Two electrons in He₃⁴⁺, with neighbouring nuclei 0.6 bohr apart

Nuclei of charges 2, 2 and 2 are fixed with the last two 0.6 bohr from the first, at a right angle. In atomic units and in the continuum, an electron has h = −∇²/2 − Σ Zₖ/rₖ. Bound the lowest level E of H = h₁ + h₂ + 1/r₁₂.

Final and intermediate bounds are rounded outwards (lower ones down, upper ones up). Gaps come from the printed bounds.

1. The united atom. Sharing the kinetic energy and the repulsion as 1/3, 1/3, 1/3 makes H an average of ions of charge 6. Their bare ground state has ⟨r₁₂⟩ = 35/96, so Bazley's projection gives E ≥ −36 + min(96/35, 27/2) = −1164/35 ≥ −33.26.

2. The two lowest levels e₁ and e₂ of h. With K = (κ² − ∇²)/2, each 1/rₖ is K/κ on e^(−κrₖ) and at most K/(2κ) on its K-orthogonal complement (Coulomb Sturmians). In K's inner product their normalized overlap is S = (1 + κd)e^(−κd) at distance d. So h's nth level is at least −κ²/2 if Σ Zₖ + λₙ ≤ 2κ, where λₙ is the nth largest eigenvalue of SₖₗZₗ.
At κ = 4.43, S is at most 0.2564 (d = 0.6) and 0.1110 (d = 0.6√2), and λ₁ is at most the largest row sum with the weights 1, 0.82, 0.82:
nucleus 1: 2 + 3.28·0.2564 ≤ 2.841
nuclei 2 and 3: 2 + (2·0.2564 + 1.64·0.1110)/0.82 ≤ 2.848
As 6 + 2.848 ≤ 2·4.43, e₁ ≥ −4.43²/2 ≥ −9.82.
At κ = 3.84, S, rounded up by less than 0.001, is 0.330 and 0.164, and by interlacing λ₂ is at most the largest absolute row sum after subtracting 0.329 from every S:
nucleus 1: 2·0.671 + 4·0.001 = 1.346
nuclei 2 and 3: 2·0.671 + 2·0.001 + 2·0.166 = 1.676
As 6 + 1.676 ≤ 2·3.84, e₂ ≥ −7.38. Without repulsion, E ≥ −2·9.82 = −19.64.

3. Projecting on the unknown orbital. With Δ = e₂ − e₁, the dipole sum rule limits each coordinate's variance in h's ground state to 1/(2Δ), so ⟨r₁₂⟩ ≤ √(3/Δ) for two electrons in it. Bazley's bound 2e₁ + min(√(Δ/3), Δ) rises with both levels, so their lower bounds may stand in.
E ≥ −2·9.82 + min(√(2.44/3), 2.44) ≥ −18.74.

4. A trial state. Put both electrons in (1 + s)e^(−s) at the centre of charge, with s = 3.7r. Its kinetic energy is (3/14)·3.7², its self-repulsion is (5373/12544)·3.7, and its potential is 3.7·v(s), with v = 1/s − (1/s + 19/14 + 5s/7 + s²/7)e^(−2s).
Charge 2 at distance 0.6√(2/9): s ≤ 1.0466 and v ≥ 0.55888.
Charge 4 at distance 0.6√(5/9): s ≤ 1.6547 and v ≥ 0.47519.
So E ≤ (3/7)·3.7² − 7.4·(2·0.55888 + 4·0.47519) + (5373/12544)·3.7 ≤ −14.88.

Result: −18.74 ≤ E ≤ −14.88. Relative to the trial state's total binding, 14.88, the gaps are 124% (united atom), 32.0% (no repulsion) and 25.9% (sum rule). A Gaussian basis gives e₁ ≈ −8.67 and e₂ ≈ −5.00 (uncertified), with which step 3 would give −16.23.

Second case. Nuclei of charges 2, 2 and 2 are fixed with the last two 1.1 bohr from the first, at a right angle.

1. The united atom. As in the last case.

2. The two lowest levels e₁ and e₂ of h.
At κ = 4.10, S is at most 0.0607 (d = 1.1) and 0.0126 (d = 1.1√2), and λ₁ is at most the largest row sum with the weights 1, 0.76, 0.76:
nucleus 1: 2 + 3.04·0.0607 ≤ 2.185
nuclei 2 and 3: 2 + (2·0.0607 + 1.52·0.0126)/0.76 ≤ 2.185
As 6 + 2.185 ≤ 2·4.10, e₁ ≥ −4.10²/2 ≥ −8.41.
At κ = 3.99, S, rounded up by less than 0.001, is 0.067 and 0.015, and by interlacing λ₂ is at most the largest absolute row sum after subtracting 0.066 from every S:
nucleus 1: 2·0.934 + 4·0.001 = 1.872
nuclei 2 and 3: 2·0.934 + 2·0.001 + 2·0.052 = 1.974
As 6 + 1.974 ≤ 2·3.99, e₂ ≥ −7.97. Without repulsion, E ≥ −2·8.41 = −16.82.

3. Projecting on the unknown orbital.
E ≥ −2·8.41 + min(√(0.44/3), 0.44) ≥ −16.44.

4. A trial state. Put both electrons in (1 + s)e^(−s) at the centre of charge, with s = 2.5r. Its kinetic energy is (3/14)·2.5², its self-repulsion is (5373/12544)·2.5, and its potential is 2.5·v(s), with v = 1/s − (1/s + 19/14 + 5s/7 + s²/7)e^(−2s).
Charge 2 at distance 1.1√(2/9): s ≤ 1.2964 and v ≥ 0.52489.
Charge 4 at distance 1.1√(5/9): s ≤ 2.0498 and v ≥ 0.42303.
So E ≤ (3/7)·2.5² − 5·(2·0.52489 + 4·0.42303) + (5373/12544)·2.5 ≤ −9.96.

Result: −16.44 ≤ E ≤ −9.96. Relative to the trial state's total binding, 9.96, the gaps are 234% (united atom), 68.9% (no repulsion) and 65.1% (sum rule). A Gaussian basis gives e₁ ≈ −6.06 and e₂ ≈ −4.53 (uncertified), with which step 3 would give −11.41.